Consistent marginals for the spin-1 Heisenberg distorted diamond chain with single-ion anisotropy

Each cell n ∈ ℤ has spins aₙ, bₙ and cₙ of length 1 (ħ = 1), and

H = Σₙ [aₙ·bₙ + cₙ·aₙ₊₁ + 2 bₙ·cₙ − aₙ·cₙ − bₙ·aₙ₊₁ + (aᶻₙ)² + (bᶻₙ)² + (cᶻₙ)²].

Bound the ground-state energy per cell, e, by requiring a cluster's density matrix to look translation invariant.

Gaps and percentages come from the printed, rounded numbers, unless stated otherwise.

On the consecutive sites a₁, b₁, c₁, a₂, b₂, c₂ (written a₁…c₂), sharing each term equally among its copies gives

K = (1/2) [a₁·b₁ + a₂·b₂ + (aᶻ₁)² + (aᶻ₂)² + (bᶻ₁)² + (bᶻ₂)² + (cᶻ₁)² + (cᶻ₂)²] + c₁·a₂ + b₁·c₁ + b₂·c₂ − (1/2) (a₁·c₁ + a₂·c₂) − b₁·a₂,

whose translates add up to H. The lowest sectors of K begin at −6.1463 for total Sᶻ = 0 (141 states), −5.853 for ±1 (126) and −4.950 for ±2 (90). So e ≥ −6.147 (bounds are verified and rounded outwards). Averaged over translations, the true state has the same reduced density matrix (marginal) on a₁b₁c₁ and a₂b₂c₂, and minimizing ⟨K⟩ under that condition raises the bound to −5.985. To see what matters, each row below requires one more operator to have the same mean on all its copies in the cluster. Each was picked for its gain and simplicity, from up to 13 tried at that step.

operator | copies' means in the previous optimal density matrix | e ≥ | part of the full gain so far | lost if only this row is dropped (from unrounded values)
(bₙ·cₙ)² | 2.56, 3.24 | −6.053 | 58% | under 0.1%
(aᶻₙ)²bˣₙcˣₙ + (aᶻₙ)²bʸₙcʸₙ | −0.39, −0.59 | −6.009 | 85% | 13%
aₙ·cₙ | 0.959, 0.931 | −5.997 | 93% | 0.2%
aₙ·bₙ | −1.282, −1.238 | −5.994 | 94% | 4%
aˣₙbˣₙ(cᶻₙ)² + aʸₙbʸₙ(cᶻₙ)² | −0.504, −0.464 | −5.991 | 96% | 3%
aᶻₙbᶻₙ | −0.201, −0.213 | −5.987 | 99% | 2%

The multipliers of these conditions add terms that cancel between translates. Rounded, they give the certificate

K′ = −0.2 a₁·b₁ + 1.2 a₂·b₂ + c₁·a₂ + b₁·c₁ + b₂·c₂ − 0.9 a₁·c₁ − 0.1 a₂·c₂ − b₁·a₂ + 0.5 (aᶻ₁)² + 0.5 (aᶻ₂)² + 0.5 (bᶻ₁)² + 0.5 (bᶻ₂)² + 0.5 (cᶻ₁)² + 0.5 (cᶻ₂)² + 0.4 [(aᶻ₁)²bˣ₁cˣ₁ + (aᶻ₁)²bʸ₁cʸ₁] − 0.4 [(aᶻ₂)²bˣ₂cˣ₂ + (aᶻ₂)²bʸ₂cʸ₂] − 0.2 [aˣ₁bˣ₁(cᶻ₁)² + aʸ₁bʸ₁(cᶻ₁)²] + 0.2 [aˣ₂bˣ₂(cᶻ₂)² + aʸ₂bʸ₂(cᶻ₂)²] + 0.7 aᶻ₁bᶻ₁ − 0.7 aᶻ₂bᶻ₂.

The multiplier of (bₙ·cₙ)² rounds to zero. The lowest sectors of K′ begin at −5.9883 for total Sᶻ = 0, −5.942 for ±1 and −5.387 for ±2. So e ≥ −5.989. The last row's −5.987 uses the multipliers before rounding, and the full −5.985 uses all the conditions, in separate certificates.

Matrix-product states of bond dimension χ give e ≤ −5.568 (χ = 2), −5.719 (χ = 4), −5.752 (χ = 8) and −5.757 (χ = 16 to 32). The best product state found has −4.594, so the correlation energy is about 1.163. The table's three lower bounds impose no condition, equal means for the terms of H, and equal marginals. The gap from the third to −5.757 is given relative to the correlation energy.

best cluster tried of each length | states | no condition | terms of H | marginals | gap | time
a₁…a₂ | 81 | −6.267 | −6.267 | −6.267 | 44% | 0.1 s
a₁…b₂ | 243 | −6.180 | −6.025 | −6.023 | 23% | 0.2 s
a₁…c₂ | 729 | −6.147 | −5.987 | −5.985 | 20% | 1 s

Hence −5.985 ≤ e ≤ −5.757. The lower bound comes from the marginals on a₁…c₂, by a separate certificate that is not printed. On a₁…c₂, operators outside H close 0.9% of the gap left at −5.987.

uncertified mean (a selection) | optimum on 6 spins | trial state
aₙ·bₙ | −1.266 | −1.195
cₙ·aₙ₊₁ | −1.266 | −1.195
bₙ·cₙ | −1.522 | −1.505
aₙ·cₙ | 0.946 | 0.909
bₙ·aₙ₊₁ | 0.946 | 0.909
(aᶻₙ)² | 0.467 | 0.458
(bᶻₙ)² | 0.508 | 0.502
(cᶻₙ)² | 0.508 | 0.502

The optimum has entropy under 0.01 bits on a₁…c₂ but 1.74 on a₁b₁c₁, a drop that no translation-invariant state can have.

With coefficient g on O = (aᶻₙ)² + (bᶻₙ)² + (cᶻₙ)², equal marginals within a₁…c₂ and freshly optimized trial states with χ ≤ 16 give:

g | e ≥ | e ≤ | product state | gap | ⟨O⟩ at the optimum | in the trial state
0.25 | −7.219 | −6.953 | −5.631 | 20% | 1.838 | 1.763
0.5 | −6.778 | −6.529 | −5.273 | 20% | 1.698 | 1.638
1 | −5.985 | −5.757 | −4.594 | 20% | 1.483 | 1.461
1.5 | −5.286 | −5.063 | −3.961 | 20% | 1.321 | 1.317
2 | −4.661 | −4.438 | −3.375 | 21% | 1.181 | 1.181